The lowest level of charges 2 and −1 in a plane at R = 0.16, by local energies

In atomic units and in the 2D continuum, one electron has h = −∇²/2 − 2/r₁ + 1/r₂, with the two centres fixed 0.16 apart. Bound its lowest energy E.

Final and intermediate bounds are rounded outwards (lower ones down, upper ones up), with their coefficients and those of P rounded in the safe direction. Gaps come from the printed bounds.

1. One centre. Dropping 1/r₂ leaves an atom, whose lowest level here has n = 1/2: E ≥ −2²/(1/2) = −8.

2. Separation. Put ξ = (r₁ + r₂)/0.16, η = (r₂ − r₁)/0.16, x = (1 − η)/2 and ψ = (ξ + c)^σ·e^(βη − pξ)P(x), with σ = 0.16/(2p) − 1/2. Then hψ/ψ + 2p²/0.16² = (GP/P − f)/(2r₁r₂), where y = 1/(ξ + c),
f = σ[2pc + σ − 2(p(c² − 1) + c(σ − 1/2))y + (σ − 1)(c² − 1)y²] and GP = x(1 − x)(4(p² − β²)P + 4βP′ − P″) + (1 − 2x)((β − 0.48)P − (1/2)P′).
By Barta's inequality, P > 0 and GP ≥ P·max f prove that h is at least −2p²/R², with R the distance between the centres. P comes from the power series, and a polynomial is nonnegative on [0, 1] if its coefficients' running sums are.
At p = 0.24, σ = 0.16/0.48 − 1/2 ≈ −0.16667, and c = 2 gives f ≤ −0.132 − 0.204y + 0.584y² ≤ −0.132 for 0 < y ≤ 1/3.
With β = 0.35, P = 1 has GP + 0.132P = 0.002 + 0.0004x + 0.2596x², with running sums 0.002, 0.0024, 0.262.
So E ≥ −2·0.24²/0.16² = −4.5.
At p = 0.217, σ = 0.16/0.434 − 1/2 ≈ −0.13134, and c = 2.1 gives f ≤ −0.1024 − 0.1538y + 0.5067y² ≤ −0.0992 for 0 < y ≤ 1/3.1.
With β = 0.2, P = 1 − 0.362x has GP + 0.0992P = 0.0002 + 0.0022056x + 0.048259128x² + 0.010264872x³, with running sums 0.0002, 0.0024056, 0.050664728, 0.0609296.
So E ≥ −2·0.217²/0.16² ≥ −3.6789.
At p = 0.211, σ = 0.16/0.422 − 1/2 ≈ −0.12085, and c = 2.1 gives f ≤ −0.0924 − 0.1412y + 0.4620y² ≤ −0.0898 for 0 < y ≤ 1/3.1.
With β = 0.2, P = 1 − 0.381x − 0.012x² has GP + 0.0898P = 0.0003 + 0.0007502x + 0.001548396x² + 0.019152996x³ + 0.000217008x⁴, with running sums 0.0003, 0.0010502, 0.002598596, 0.021751592, 0.0219686.
So E ≥ −2·0.211²/0.16² ≥ −3.4783.

3. The reverse inequality. If GP ≤ fP everywhere, ψ is a trial state with energy at most −2p²/0.16². With c = 2.1, p = 0.201 gives f ≥ −0.07570 − 0.11806y + 0.38325y² ≥ −0.0848.
With β = 0.175, P = 1 − 0.44x has GP + 0.0848P = −0.0002 − 0.002008x − 0.01670976x² + 0.01720576x³, with running sums −0.0002, −0.002208, −0.01891776, −0.001712.
So E ≤ −2·0.201²/0.16² ≤ −3.1563.

Result: −3.4783 ≤ E ≤ −3.1563. Relative to the trial state's total binding, 3.1563, the gaps are 153% (one centre), 42.6% (P of degree 0), 16.6% (P of degree 1) and 10.2% (P of degree 2). Numerical separation gives −3.2928 (uncertified), 0.1855 above the lower bound and 0.1365 below the upper. At p = 0.211, the best functions of ξ and η would have max f ≈ −0.09556 and min GP/P ≈ −0.08486 (uncertified), where the proof has −0.0898 for both.
With the centres' own energy −2/0.16, the total lies between −15.9783 and −15.6563, at least 7.6563 below the separated limit −8.

Second case. One electron has h = −∇²/2 − 2/r₁ + 1/r₂, with the two centres fixed 0.32 apart.

1. One centre. As in the last case.

2. Separation. Put ξ = (r₁ + r₂)/0.32, η = (r₂ − r₁)/0.32, x = (1 − η)/2 and ψ = (ξ + c)^σ·e^(βη − pξ)P(x), with σ = 0.32/(2p) − 1/2. Then hψ/ψ + 2p²/0.32² = (GP/P − f)/(2r₁r₂), where y = 1/(ξ + c),
f = σ[2pc + σ − 2(p(c² − 1) + c(σ − 1/2))y + (σ − 1)(c² − 1)y²] and GP = x(1 − x)(4(p² − β²)P + 4βP′ − P″) + (1 − 2x)((β − 0.96)P − (1/2)P′).
At p = 0.53, σ = 0.32/1.06 − 1/2 ≈ −0.19811, and c = 1.6 gives f ≤ −0.296 − 0.114y + 0.371y² ≤ −0.284 for 0 < y ≤ 1/2.6.
With β = 0.5, P = 1 − 0.36x has GP + 0.284P = 0.004 + 0.02696x + 0.220704x² + 0.044496x³, with running sums 0.004, 0.03096, 0.251664, 0.29616.
So E ≥ −2·0.53²/0.32² = −2809/512 ≥ −5.4864.
At p = 0.512, σ = 0.32/1.024 − 1/2 = −0.1875, and c = 1.56 gives f ≤ −0.2643 − 0.1269y + 0.3192y² ≤ −0.2643 for 0 < y ≤ 1/2.56.
With β = 0.5, P = 1 − 0.392x − 0.044x² has GP + 0.2643P = 0.0003 + 0.0012904x + 0.012353008x² + 0.152424448x³ + 0.002137344x⁴, with running sums 0.0003, 0.0015904, 0.013943408, 0.166367856, 0.1685052.
So E ≥ −2·0.512²/0.32² = −5.12.
At p = 0.504, σ = 0.32/1.008 − 1/2 ≈ −0.18254, and c = 1.6 gives f ≤ −0.2610 − 0.1116y + 0.3368y² ≤ −0.2541 for 0 < y ≤ 1/2.6.
With β = 0.5, P = 1 − 0.412x − 0.072x² − 0.019x³ − 0.004x⁴ has GP + 0.2541P = 0.0001 + 0.0008948x + 0.003602432x² + 0.00213386x³ + 0.002194992x⁴ + 0.02856096x⁵ + 0.000064256x⁶, with running sums 0.0001, 0.0009948, 0.004597232, 0.006731092, 0.008926084, 0.037487044, 0.0375513.
So E ≥ −2·0.504²/0.32² ≥ −4.9613.

3. The reverse inequality. If GP ≤ fP everywhere, ψ is a trial state with energy at most −2p²/0.32². With c = 1.6, p = 0.493 gives f ≥ −0.24602 − 0.10937y + 0.32173y² ≥ −0.2554.
With β = 0.4, P = 1 − 0.6092x + 0.018x² − 0.0157x³ − 0.0029x⁴ − 0.0008x⁵ has GP + 0.2554P = −0.00016168x − 0.0002866032x² − 0.0003644488x³ + 0.0005043348x⁴ − 0.0065922112x⁵ + 0.0062016116x⁶ + 0.0002657568x⁷, with running sums 0, −0.00016168, −0.0004482832, −0.000812732, −0.0003083972, −0.0069006084, −0.0006989968, −0.00043324.
So E ≤ −2·0.493²/0.32² ≤ −4.7470.

Result: −4.9613 ≤ E ≤ −4.7470. Relative to the trial state's total binding, 4.7470, the gaps are 68.5% (one centre), 15.6% (P of degree 1), 7.9% (P of degree 2) and 4.5% (P of degree 4). Numerical separation gives −4.8693 (uncertified). At p = 0.504, the best functions of ξ and η would have max f ≈ −0.25902 and min GP/P ≈ −0.25120 (uncertified), where the proof has −0.2541 for both.
With the centres' own energy −2/0.32, the total lies between −11.2113 and −10.997, at least 2.997 below the separated limit −8.